Covering a molecule with small reduced density matrices: 8 electrons in 8 orbitals of triplet N-methylformamide with its C1–H7 bond stretched to 1.25 Å

Triplet N-methylformamide (C₂H₅NO, SMILES CNC=O, with its heavy atoms numbered from the left), with its C1–H7 bond stretched from 1.09 to 1.25 Å. Bond lengths in Å: C1–N 1.45; C1–H6 1.09. We keep 8 electrons in 8 localized ROHF/cc-pVDZ orbitals of the triplet, and freeze the other 24. Filled in the mean field: 1 = σ(C1–N), 2 = σ(C1–H6), 3 = σ(C1–H7). Half filled: 4 = p(O), 5 = sp(C3). Empty: 6 = σ*(C1–H7), 7 = σ*(C1–H6), 8 = σ*(C1–N).

H = Σ h_pq E_pq + ½ Σ (pq|rs)(E_pq E_rs − δ_qr E_ps), where E_pq = a_p†a_q + b_p†b_q, and a and b annihilate up and down electrons. Our bounds are for this finite model, defined by these rounded integrals, with h_pq = h_qp, (pq|rs) = (qp|rs) = (rs|pq) and all others zero. Repulsion integrals under 15 were replaced by their mean field. All energies are in millihartree.
h11 = −3624, h22 = −3323, h33 = −3068, h44 = −2082, h55 = −1974, h66 = −2464, h77 = −2452, h88 = −2640, h12 = −145, h13 = −104, h14 = −6, h15 = −119, h16 = −44, h17 = −51, h18 = −178, h23 = −129, h26 = −55, h27 = −345, h28 = −69, h34 = 5, h35 = −6, h36 = −415, h37 = −54, h38 = −63, h45 = 15, h46 = 1, h47 = −5, h48 = 2, h57 = 3, h58 = −167, h67 = 31, h68 = 58, h78 = −3
(11|11) = 749, (11|22) = 397, (11|33) = 376, (11|44) = 213, (11|55) = 275, (11|66) = 392, (11|77) = 402, (11|88) = 666, (22|22) = 704, (22|33) = 389, (22|44) = 189, (22|55) = 194, (22|66) = 408, (22|77) = 636, (22|88) = 429, (33|33) = 640, (33|44) = 146, (33|55) = 168, (33|66) = 596, (33|77) = 395, (33|88) = 406, (44|44) = 750, (44|55) = 367, (44|66) = 150, (44|77) = 186, (44|88) = 204, (55|55) = 547, (55|66) = 174, (55|77) = 192, (55|88) = 263, (66|66) = 603, (66|77) = 415, (66|88) = 426, (77|77) = 630, (77|88) = 436, (88|88) = 655
(15|15) = 15, (18|18) = 162, (23|23) = 16, (26|26) = 20, (27|27) = 153, (28|28) = 22, (36|36) = 155, (37|37) = 18, (38|38) = 20, (67|67) = 21, (68|68) = 23, (78|78) = 23
(11|12) = 18, (11|15) = 51, (11|18) = −66, (11|27) = 86, (11|28) = 35, (11|36) = 94, (11|38) = 31, (11|58) = 28, (11|67) = −23, (11|78) = 15, (22|12) = 16, (22|15) = 28, (22|17) = 25, (22|18) = 82, (22|23) = 15, (22|36) = 101, (22|37) = 27, (22|58) = 33, (22|68) = −24, (22|78) = 15, (33|13) = 18, (33|15) = 33, (33|16) = 22, (33|18) = 73, (33|23) = 22, (33|26) = 27, (33|27) = 86, (33|58) = 33, (33|78) = −21, (44|15) = −16, (44|18) = −17, (44|36) = 18, (44|58) = −21, (55|15) = −37, (55|18) = −33, (55|36) = 23, (55|56) = −17, (55|58) = −37, (66|15) = 34, (66|16) = 16, (66|18) = 81, (66|23) = 15, (66|26) = 20, (66|27) = 97, (66|58) = 36, (66|78) = −16, (77|15) = 31, (77|17) = 18, (77|18) = 86, (77|36) = 106, (77|37) = 19, (77|58) = 34, (77|68) = −18, (88|15) = 47, (88|18) = −31, (88|27) = 102, (88|28) = 24, (88|36) = 109, (88|38) = 23, (88|58) = 31, (88|67) = −18
(12|28) = 15, (16|68) = 16, (17|78) = 16, (18|27) = 35, (18|36) = 37, (18|58) = 23, (23|26) = 16, (26|67) = 18, (27|36) = 42, (28|78) = 19, (37|67) = 17, (38|68) = 18

We want to raise a lower bound on the energy E of the lowest triplet by treating small clusters of orbitals exactly. Which clusters should they be, and how much does it matter that they agree where they overlap? The variational 2-RDM (two-electron reduced density matrix) lower bound, or bootstrap, is a semidefinite program. Its unknowns are the one- and two-body moments (expectation values), and it minimizes ⟨H⟩ under conditions that the true state meets. The moments that it finds, the minimizer, need not be those of any state. They can be taken real, and averaged over spin rotations. For an open shell, averaging over rotations makes the program smaller but the bound weaker. We start with the sum rules ⟨N⟩ = 8, ⟨E_pq N⟩ = 8⟨E_pq⟩ and ⟨S²⟩ = 2, and with ⟨O†O⟩ ≥ 0 for every O that removes two electrons (the P condition), adds two (Q) or moves one (G). At each step we try several further conditions, and keep the cheapest that gains at least half as much as the best.

For orbital 1, say, α1 = a1†a1, β1 = b1†b1, α1′ = 1 − α1, S1 is its spin, and z1, s1 and d1 project on zero, single and double occupation. A configuration lists the number of electrons in each orbital. The upper bound comes from a trial state, here the lowest triplet eigenvector, at −14707.131. Its main configurations, with their weights rounded down, are 22211000 96.9%, 22011200 1.2%, 20211020 0.74%, 02211002 0.61%, 21111110 0.12%, 12111101 0.08%. Numbers are computed in floating point unless they are called proved. Proved bounds are rounded outwards. Unproved energies and gains can be off by 1 in their last digit, as we round them so that they add up. Working uses the printed numbers, an expectation value given without working uses the unrounded moments, and a 0 may be a small number rounded.

Step 1. P, Q and G give −14709.836, which leaves a gap of 2.705. We show a few of the moments, rounded, in units of 10⁻⁴. We mostly pick ones that differ a lot from the trial state's, or that a test below depends on.
moment | meaning | trial state | minimizer
d8 | σ*(C1–N) doubly occupied | 69 | 80
S3·S4 | spin correlation of σ(C1–H7) and p(O) | 0 | 49
S4·S5 | spin correlation of p(O) and sp(C3) | 2498 | 2275
S4·S6 | spin correlation of p(O) and σ*(C1–H7) | 0 | 58
S5·S8 | spin correlation of sp(C3) and σ*(C1–N) | 0 | −78
E85 | an electron from sp(C3) to σ*(C1–N) | 1 | 19
E81² | a pair from σ(C1–N) to σ*(C1–N) | −1584 | −1643
Against the trial state, the minimizer changes the terms of H that move no electrons by +5.11. Among the others, it saves most on moving a pair from σ(C1–N) to σ*(C1–N) (−0.95), then an electron from sp(C3) to σ*(C1–N) (−0.83), then a pair from σ(C1–H6) to σ*(C1–H7) (−0.60).

Erdahl's T1 condition is ⟨O†O + OO†⟩ ≥ 0 for any sum O of products of three annihilators. The three-body terms cancel. T2 is like T1, but for products of a creator followed by two annihilators. The negative eigenvalues of the whole T1 matrix, over spin orbitals, add up to −2368 in those units, with most weight on products of the orbitals 158 (9%), 356 (7%), 346 (7%) and 247 (5%). Those of T2 add up to −9464, led by 8†58 (3%), 5†18 (2%), 4†36 (2%) and 3†35 (2%).

To find the numbered tests, we scan thousands of simple inequalities at the minimizer, and pick a few that it breaks, favouring short ones with a large estimated gain.

(1) X = β5 + β8 − α8 takes integer values, so X(X − 1) ≥ 0.
⟨½X(X − 1)⟩ = ⟨α8 − β5α8 + β5β8 − α8β8⟩ = 86 − 65 + 14 − 80 = −45, which is impossible. The trial state gives 7.6.

(2) Let T = S1 + S5 + S8, the spin of σ(C1–N), sp(C3) and σ*(C1–N), and X = s5 − s1 − s8. If just 5 is singly occupied, X = 1 and a spin is left over, so T² ≥ ¾. Otherwise X ≤ 0. So T² ≥ ¾X.
⟨T² − ¾X⟩ = ⟨(3/2) s1 + (3/2) s8 + 2 S1·S5 + 2 S1·S8 + 2 S5·S8⟩ = (3/2)(27) + (3/2)(11) + 2(−1) + 2(−10) + 2(−78) = −121, which is impossible. The trial state gives 33.

We can ask that a few orbitals have a positive reduced density matrix, with only the electron numbers and spins that the other orbitals can complete. Its higher moments are new unknowns, shared with any other condition on those orbitals.
A condition's cost is its number of Lagrange multipliers: one for an equation or inequality, and r(r + 1)/2 for each spin block with r rows, which makes 6304 for P, Q and G. Its least eigenvalue is that of its matrix at the current minimizer, in the moments' units, with a row for each distinct product of operators. Its gain is the rise in the bound when we add it and solve again. A density matrix has a row for each allowed state. Higher moments are chosen to make the least eigenvalue as large as possible, even where kept conditions share them.
We rank the small sets of orbitals by an estimate of their gain, and try the leading ones and a few others. Once we have kept two sets of four orbitals, we rank only sets of three, and try a set of four only if a test points to it or it was a runner-up in the last step.
condition | cost | least eigenvalue | gain
density matrix of {5,8} | 15 | −12 | 0.120
density matrix of {1,5,8} | 105 | −3.0 | 0.322
density matrix of {2,3,6} | 105 | −1.2 | 0.313
density matrix of {2,3,7} | 105 | −1.2 | 0.365
density matrix of {2,6,7} | 105 | −1.1 | 0.277
density matrix of {4,5,6} | 105 | −6.8 | 0.030
density matrix of {2,3,4,7} | 943 | −1.4 | 0.439
density matrix of {2,3,6,7} | 943 | −0.61 | 0.667
We keep the density matrix of {2,3,7}, and the gap falls to 2.340.

T2′ extends T2 by letting each of its two squares add its own single annihilators, on any of the same orbitals, to O. Braces limit O to some orbitals. Doublet or quartet limits O to that spin. Occupation probabilities are only the diagonal of a density matrix: each pattern of up and down electrons on the orbitals gets a nonnegative probability. Three-positivity is ⟨O†O⟩ ≥ 0 for every O with terms of degree one and three, with the three-body moments as new unknowns.
How much of that density matrix was needed? Each of these follows from it, and is tried in its place.
condition | cost | least eigenvalue | gain | part of its gain
occupation probabilities of {2,3,7} | 36 | 0.07 | 0.000 | 0%
T1 on {2,3,7} | 37 | −9.4 | 0.197 | 54%
quartet T2 on {2,3,7} | 45 | −10 | 0.091 | 25%
density matrices of {2,3}, {2,7} and {3,7} | 45 | 0.11 | 0.000 | 0%
T2′ on {2,3,7} | 606 | −15 | 0.307 | 84%
T1 on {2,3,7} plus T2′ on {2,3,7} | 643 | – | 0.308 | 84%
three-positivity on {2,3,7} | 1094 | −16 | 0.346 | 95%

Step 2.
moment | meaning | trial state | minimizer
d6 | σ*(C1–H7) doubly occupied | 129 | 134
S4·S5 | spin correlation of p(O) and sp(C3) | 2498 | 2287
S4·S6 | spin correlation of p(O) and σ*(C1–H7) | 0 | 61
S5·S8 | spin correlation of sp(C3) and σ*(C1–N) | 0 | −81
E81² | a pair from σ(C1–N) to σ*(C1–N) | −1584 | −1647

(3) The spin of p(O) can couple to σ*(C1–H7) only while that holds one electron, and S4·S6 is −¾ in a singlet and ¼ in a triplet. So S4·S6 ≤ ¼ s6.
⟨¼ s6 − S4·S6⟩ = ¼(24) − 61 = −55, which is impossible. The trial state gives 5.4.

(4) W = S5·S8 − 2 S6·S8 vanishes unless σ*(C1–N) has an unpaired electron. If only orbital 5 has one too, W ≥ −¾, and if only 6 has, W ≥ −½. If both have, W is −¼ in the quartet and ¼ ± ½√7 in the doublets. So, rounding down, W ≥ −(9/8) s8.
⟨(9/8) s8 + S5·S8 − 2 S6·S8⟩ = (9/8)(11) + (−81) − 2(6) ≈ −81, which is impossible. The trial state gives 17.3.

An independent density matrix keeps its higher moments to itself, which matters only if it has two or more orbitals in common with another.
condition | cost | least eigenvalue | gain if independent | gain
density matrix of {4,6} | 15 | −27 | – | 0.013
density matrix of {1,5,8} | 105 | −3.1 | – | 0.334
density matrix of {2,3,5} | 105 | −5.1 | 0.027 | 0.028
density matrix of {2,3,6} | 105 | −0.22 | 0.059 | 0.080
density matrix of {3,5,8} | 105 | −5.4 | – | 0.204
density matrix of {5,6,8} | 105 | −3.7 | – | 0.200
density matrix of {1,5,6,8} | 943 | −0.98 | – | 0.548
density matrix of {3,5,6,8} | 943 | −1.4 | – | 0.357
We keep the density matrix of {1,5,8}, and the gap falls to 2.006.

Step 3.
moment | meaning | trial state | minimizer
S3·S4 | spin correlation of σ(C1–H7) and p(O) | 0 | 50
S4·S5 | spin correlation of p(O) and sp(C3) | 2498 | 2187
S4·S6 | spin correlation of p(O) and σ*(C1–H7) | 0 | 57
E63² | a pair from σ(C1–H7) to σ*(C1–H7) | −2232 | −2265
E81² | a pair from σ(C1–N) to σ*(C1–N) | −1584 | −1636

The negative eigenvalues of T1 add up to −2029, led by 346 (8%), 356 (6%), 247 (5%) and 148 (5%). Those of T2 add up to −7933, led by 4†36 (2%), 6†46 (2%), 3†18 (2%) and 3†34 (2%).

(5) X = β4 + α6 − α3′ takes integer values, so X(X − 1) ≥ 0.
⟨½X(X − 1)⟩ = ⟨α3′ − α3′β4 − α3′α6 + β4α6⟩ = 151 − 92 − 145 + 54 = −32, which is impossible. The trial state gives 1.9.

condition | cost | least eigenvalue | gain if independent | gain
density matrix of {1,2,7} | 105 | −1.6 | 0.085 | 0.091
density matrix of {1,4,8} | 105 | −4.1 | 0.033 | 0.033
density matrix of {3,4,6} | 105 | −6.7 | – | 0.037
density matrix of {3,5,8} | 105 | −5.0 | 0.037 | 0.039
density matrix of {5,6,8} | 105 | −1.4 | 0.029 | 0.033
density matrix of {1,2,7,8} | 943 | −0.85 | 0.349 | 0.368
density matrix of {1,3,6,8} | 943 | −0.86 | 0.376 | 0.383
density matrix of {1,5,6,8} | 943 | −0.50 | 0.214 | 0.214
The last addition has cut the gain of the density matrix of {5,6,8} from 0.200 to 0.033. We keep the density matrix of {1,3,6,8}, and the gap falls to 1.623.

Step 4.
moment | meaning | trial state | minimizer
z3 | σ(C1–H7) empty | 128 | 133
S3·S5 | spin correlation of σ(C1–H7) and sp(C3) | 0 | 61
S4·S5 | spin correlation of p(O) and sp(C3) | 2498 | 2190
E72² | a pair from σ(C1–H6) to σ*(C1–H6) | −1741 | −1773
E81² | a pair from σ(C1–N) to σ*(C1–N) | −1584 | −1625
Against the trial state, the minimizer changes the terms of H that move no electrons by +3.79. Among the others, it saves most on moving a pair from σ(C1–N) to σ*(C1–N) (−0.66), then a pair from σ(C1–H6) to σ*(C1–H6) (−0.49), then a pair from σ(C1–H7) to σ*(C1–H7) (−0.46).

(6) The spin of sp(C3) can couple to σ(C1–H7) only while that holds one electron. So S3·S5 ≤ ¼ s3.
⟨¼ s3 − S3·S5⟩ = ¼(30) − 61 = −53.5, which is impossible. The trial state gives 6.3.

condition | cost | least eigenvalue | gain if independent | gain
density matrix of {3,5} | 15 | −27 | – | 0.025
density matrix of {1,2,7} | 105 | −1.2 | 0.072 | 0.083
density matrix of {1,4,8} | 105 | −4.0 | 0.028 | 0.028
density matrix of {1,6,7} | 105 | 0.23 | 0.000 | 0.000
density matrix of {3,5,6} | 105 | −6.9 | 0.061 | 0.061
density matrix of {4,6,8} | 105 | −6.3 | 0.023 | 0.023
density matrix of {1,2,7,8} | 943 | −0.72 | 0.304 | 0.325
density matrix of {3,4,5,6} | 943 | −1.8 | 0.102 | 0.103
density matrix of {3,4,5,8} | 943 | −1.8 | 0.107 | 0.113
We keep the density matrix of {1,2,7,8}, and the gap falls to 1.298.

In one more step we solve with 5 conditions, but the one that we would keep narrows the gap by only 5%. We stop without it.

These four additions cost 2096. Leaving out each addition in turn would lose 0.352, 0.318, 0.340 and 0.325. For comparison, P, Q and G would leave 0.497 with all of T1 at a cost of 15792, or 0.042 with all of T2′ at a cost of 164856.

For the member of the multiplet with Sz = S, which S₊ annihilates, instead of the average over rotations, P, Q and G alone would cost 18200 and leave an energy gap of 1.848.

For the conditions that we kept, the Lagrange multipliers write H as a constant plus terms with nonnegative expectation values (a sum-of-squares certificate, too long to print). Rounding them and the trial state, checking in exact arithmetic and rounding the result outwards proves −14708.430 ≤ E ≤ −14707.131.
Evaluating the certificate in the trial state shows where the remaining gap is, rounded so as to add up: 0.119 in P, 0.095 in Q, 0.774 in G, 0.102 in the density matrix of {2,3,7}, 0.030 in the density matrix of {1,5,8}, 0.089 in the density matrix of {1,3,6,8} and 0.089 in the density matrix of {1,2,7,8}.